The second electron miniband of a nonpolar GaN/AlGaN superlattice with three layers in 3.5 nm

At zero in-plane momentum, an electron's envelope u(z) has H = −(d/dz) p (d/dz) + V, with p = (38.1/m) meV nm² for a relative mass m. These model layers repeat without end:

layer | material | d (nm) | V (meV) | m
1 | Al0.5Ga0.5N | 1 | 850 | 0.26
2 | GaN | 2 | 0 | 0.2
3 | Al0.1Ga0.9N | 0.5 | 160 | 0.21

Enclose miniband 2 for all Bloch vectors, in meV.

All bounds are rounded outwards (lower ones down, upper ones up). Widths, gaps and percentages come from the printed bounds.

A free (Neumann) cut lets u jump, so it can only lower the levels. A hard (Dirichlet) one forces u = 0, and can only raise them. Neither leaves any dependence on the Bloch vector. Cutting all three interfaces leaves boxes with levels V + p(jπ/d)², from j = 0 if free and j = 1 if hard. Here p ≈ 146.54, 190.50, 181.429 and pπ²/d² ≈ 1446.3, 470.04, 7162.5. Rounded outwards, the free levels start 0, 160, 470 and the hard ones 471, 1881, 2297.

Each level is certified by a count. A layer's solution with end values u and w gives ⟨H − E⟩ = a(u² + w²) − 2buw, where q = √(|E − V|/p), a = pq cot qd and b = pq/sin qd (hyperbolic if E < V). Adding these forms gives an exact Schur complement, a cyclic matrix in which neighbouring interfaces couple by −b (the last by +b if u is antiperiodic). So the levels below E number Σ ⌊qd/π⌋, over layers with E > V, plus that matrix's negative pivots (Wittrick–Williams).

By Floquet theory the bottom of miniband 2 is the second antiperiodic level. At E = 533.2, with p and q unrounded in the later columns:

layer | E − V | q | qd | a | b
1 | −316.8 | 1.4703 | 1.470 | 239.4963 | 104.5710
2 | 533.2 | 1.6730 | 3.346 | 1537.3055 | −1569.9945
3 | 373.2 | 1.4342 | 0.717 | 298.4146 | 395.9298

From the interface before layer 1, the diagonal is 537.9109, 1776.8018, 1835.7201 and the corner entry 395.9298. These rounded entries have pivots 538, 1756, 0.013, of the same signs as the exact ones, so the count is 1 + 0 = 1 and the bottom is above 533.2.

The top of miniband 2 is the second periodic level. At E = 692:

layer | E − V | q | qd | a | b
1 | −158 | 1.0384 | 1.038 | 195.770 | 123.179
2 | 692 | 1.9059 | 3.812 | 458.045 | −584.492
3 | 532 | 1.7124 | 0.856 | 269.531 | 411.299

From the interface before layer 1, the diagonal is 465.301, 653.815, 727.576 and the corner entry −411.299. These rounded entries have pivots 465, 621, −0.13, of the same signs as the exact ones, so the count is 1 + 1 = 2 and the top is below 692.

Bisecting on the same count gives the levels for each choice of cut:

cut at | bottom ≥ | top ≤ | excess over the last row's width | time
every interface | 160 | 1881 | 984% | –
middle of layer 1 only | 533.18 | 692.26 | 0.22% | 49 ms on average
middle of layer 2 only | 199 | 772 | 261% | –
middle of layer 3 only | 528 | 911 | 141% | –
no cut | 533.20 | 691.93 | – | 46 ms

With no cut, the bottom is also at most 533.21 and the top at least 691.92, so the width lies in [158.71, 158.73]. Miniband 1 ends in [176.45, 176.46], so the gap below lies in [356.74, 356.76]. Miniband 3 starts in [1047.09, 1047.10], so the gap above lies in [355.16, 355.18].